Seven protons in the 0i13/2 shell with a 1/r repulsion: bounds on the ground state

Seven protons occupy one j = 13/2 orbit, a finite basis of 14 states. In MeV,
H = 2 n₀ + 1.76 n₂ + 1.59 n₄ + 1.49 n₆ + 1.43 n₈ + 1.41 n₁₀ + 1.47 n₁₂,
where n_J counts the pairs of angular momentum J = 0, 2, …, 12. The pair energies are the matrix elements of 1/r between oscillator orbitals, scaled and rounded. Bound E, the lowest of the 169 levels with any total spin I.

Bounds are rounded outwards (lower ones down, upper ones up), and the certificate's collected terms down. Gaps and percentages come from the printed numbers.

⟨H⟩ depends only on the mean n_J ≥ 0, so minimizing it under any conditions that every state obeys bounds E from below. There are 7·6/2 = 21 pairs, so E ≥ 21·1.41 = 29.61. That minimum has n₁₀ = 21.

The square of the rank-k multipole operator (k = 1, …, 13) can't be negative. Recoupled into pairs, it is G_k = 7 + 2 Σ R_k(J) n_J ≥ 0, with R_k(J) = −14{13/2 13/2 J; 13/2 13/2 k} (a 6j symbol). With v particles unpaired (the seniority), the quasi-spin Casimir gives n₀ = (7 − v)(9 − v)/28. The levels divide into 1 with v = 1, 20 with v = 3, 81 with v = 5 and 67 with v = 7, so n₀ ≤ 12/7.

Of these 14 inequalities the minimum violates five. Each step imposes the violated one that raises the bound most. Only the closest runners-up are named, and bounds come from the unrounded minima.
1. G₂ = 7 + (260 n₀ + 213 n₂ + 115 n₄ − 6 n₆ − 106 n₈ − 125 n₁₀ + 13 n₁₂)/130 is −13.2 there. Imposing G₂ ≥ 0 gives E ≥ 30.355, at n₁₀ ≈ 8.57 and n₁₂ ≈ 12.43. In its place, G₈ (which was −7.7) would give 29.779, G₇ (which was −7.8) would give 29.723 and G₉ (which was −1.3) would give 29.702.
2. G₃ = 7 − (48620 n₀ + 31603 n₂ + 2105 n₄ − 19994 n₆ − 16654 n₈ + 10725 n₁₀ + 17303 n₁₂)/24310 is −5.63 there. Imposing G₃ ≥ 0 gives E ≥ 30.412, at n₈ ≈ 4.84, n₁₀ ≈ 4.40 and n₁₂ ≈ 11.76. In its place, G₇ (which was −1.8) would give 30.372.
3. G₅ = 7 − (184756 n₀ + 39083 n₂ − 81415 n₄ − 2886 n₆ + 64614 n₈ − 60159 n₁₀ + 73931 n₁₂)/92378 is −2.93 there. Imposing G₅ ≥ 0 gives E ≥ 30.430, at n₆ ≈ 1.387, n₈ ≈ 3.052, n₁₀ ≈ 5.749 and n₁₂ ≈ 10.811.
Now all 14 hold. For a certificate, subtract the conditions with rounded multipliers, collect terms, and give all 21 pairs the lowest coefficient:
H ≥ H − 0.0692 G₂ − 0.0163 G₃ − 0.00623 G₅
≥ −0.64211 + 1.90666 n₀ + 1.67044 n₂ + 1.52470 n₄ + 1.47959 n₆ + 1.47961 n₈ + 1.47967 n₁₀ + 1.47966 n₁₂
≥ −0.64211 + 21·1.47959 ≥ 30.429. The unrounded certificate, which isn't printed, proves the stronger 30.430.
Leaving out one group at a time, the linear program falls to 29.899 without the even-rank G_k and to 30.355 without the odd-rank G_k, and can spare seniority.

Trial states in this sector bound E from above. The one of seniority 1, with n_J ≈ 1.71, 1.07, 1.93, 2.79, 3.64, 4.50, 5.36, gives E ≤ 31.961. The best vector in 169 determinants (20 ms), with n_J ≈ 0, 0.27, 0.92, 1.98, 3.51, 5.63, 8.69, gives E ≤ 30.6197. The best vector's excess of 0.1907 MeV over 30.429 comes from the certificate's terms (multiplier times value in the unrounded state), led by 0.0692·0.754 for G₂ (27%), 0.19085·0.269 for n₂ (27%), 0.04511·0.920 for n₄ (22%), 0.0163·1.93 for G₃ (16%) and 0.00623·2.02 for G₅ (7%).

For O of the form a†a†a† (T1) or a†a†a (T2), the three-body terms of O†O + OO† ≥ 0 cancel, which leaves 34 matrix conditions on the n_J, of size ≤ 7. Step 3 violates 15, above all T2 at rank 7/2. That one implies −119 n₀ − 35 n₂ + 145 n₄ + 28 n₆ − 42 n₈ + 109 n₁₀ − 69 n₁₂ ≥ 0, where step 3 has −209, and this cut alone gives 30.442. With all 34, a minimum (uncertified) has n_J ≈ 0.00, 0.27, 0.92, 1.98, 3.51, 5.63, 8.69.
conditions | E ≥ | gap | time
sum rules | 29.610 | 178% | <1 ms
linear program | 30.430 | 33% | 1 ms
+ T1 | 30.617 | 0.47% | 20 ms
+ T2 | 30.6196 | 0.018% | 60 ms
Gaps to the upper bound are shares of the 0.5688 MeV of binding below 31.1885, the mean energy of all states. So 30.6196 ≤ E ≤ 30.6197 MeV, with the lower bound from the T2 row, whose own certificate isn't printed.

For neighbouring particle numbers, the two lower bounds and the upper one are:
protons | levels | linear program | + T1, T2 | E ≤
5 | 102 | 14.36 | 14.42 | 14.49
6 | 151 | 21.65 | 21.74 | 21.77
7 | 169 | 30.43 | 30.61 | 30.62
8 | 151 | 40.96 | 41.05 | 41.08
9 | 102 | 52.98 | 53.04 | 53.10
The second difference E(6) + E(8) − 2E(7) is therefore between 1.55 and 1.63 MeV. So E(7) lies below the mean of its neighbours.